Ground state of 9 logarithmic charges on the half-line x > 0 beside 1 fixed charge

9 classical unit charges move on the half-line x > 0, with the pair energy −ln|x − x′|. Each also has the energy U(x) = (1/2)x − 5 ln|x|, from a uniform field and a charge 5 fixed at 0. Find the lowest energy E₀, and how close small clusters come to it from below.

Bounds are rounded outwards (lower ones down, upper ones up). Gaps come from the printed bounds.

With the order fixed, every term is convex, so the energy lies above its tangent plane and a stationary point is that sector's minimum. Following Stieltjes, let y = Π(x − x_i). The force on x_i from the other mobile charges is y″/(2y′), and must equal U′ = 1/2 − 5/x. So xy″ + (−x + 10)y′ vanishes at all 9 zeros of y, and is a multiple of y. The leading power fixes the factor as −9.

The operator acts as x ↦ −x + 10, x² ↦ −2x² + 22x, x³ ↦ −3x³ + 36x², x⁴ ↦ −4x⁴ + 52x³, x⁵ ↦ −5x⁵ + 70x⁴, x⁶ ↦ −6x⁶ + 90x⁵, x⁷ ↦ −7x⁷ + 112x⁶, x⁸ ↦ −8x⁸ + 136x⁷, x⁹ ↦ −9x⁹ + 162x⁸. Matching powers from the top, each coefficient is the one before times −162, −68, −112/3, −45/2, −14, −26/3, −36/7, −11/4, −10/9, so y is proportional to the Laguerre polynomial x⁹ − 162x⁸ + 11016x⁷ − 411264x⁶ + 9253440x⁵ − 129548160x⁴ + 1122750720x³ − 5774146560x² + 15878903040x − 17643225600, with zeros at 3.308, 5.594, 8.291, 11.489, 15.279, 19.788, 25.223, 31.977, 41.053.

The energy needs only symmetric functions. The discriminant Π(x_i − x_j)² is 2⁸⁰·3⁵⁰·5¹⁰·7¹¹·11·13³·17⁷, while |y(0)| = 2⁹·3⁴·5²·7·11·13·17 and Σx = 162. So
E₀ = 81 − 85 ln 2 − 45 ln 3 − 15 ln 5 − 10.5 ln 7 − 5.5 ln 11 − 6.5 ln 13 − 8.5 ln 17,
which lies between −125.871597 and −125.871596.

Cluster bounds, for comparison. Averaging over all subsets of m charges, E is 72/(m(m − 1)) times the mean energy of a subset in the weaker field tU, with t = (m − 1)/8. The same equation gives a subset's minimum, here for some of the m. The last column is the gap per pair, relative to the unit coupling.
m | t | polynomial | best positions | minimum | factor | lower bound | gap
2 | 1/8 | x² − 36x + 180 | 6, 30 | −4.17365 | 36 | −150.252 | 68%
3 | 1/4 | x³ − 54x² + 756x − 2520 | 4.882, 15.236, 33.883 | −11.67043 | 12 | −140.046 | 39%
4 | 3/8 | x⁴ − 72x³ + 1656x² − 13984x + 34960 | 4.319, 10.804, 20.721, 36.156 | −22.50739 | 6 | −135.045 | 25%
6 | 5/8 | … | 3.732, 7.438, 12.308, 18.65, 27.022, 38.849 | −54.06848 | 12/5 | −129.765 | 11%
8 | 7/8 | … | 3.418, 6.032, 9.204, 13.055, 17.727, 23.45, 30.657, 40.457 | −98.69044 | 9/7 | −126.888 | 2.8%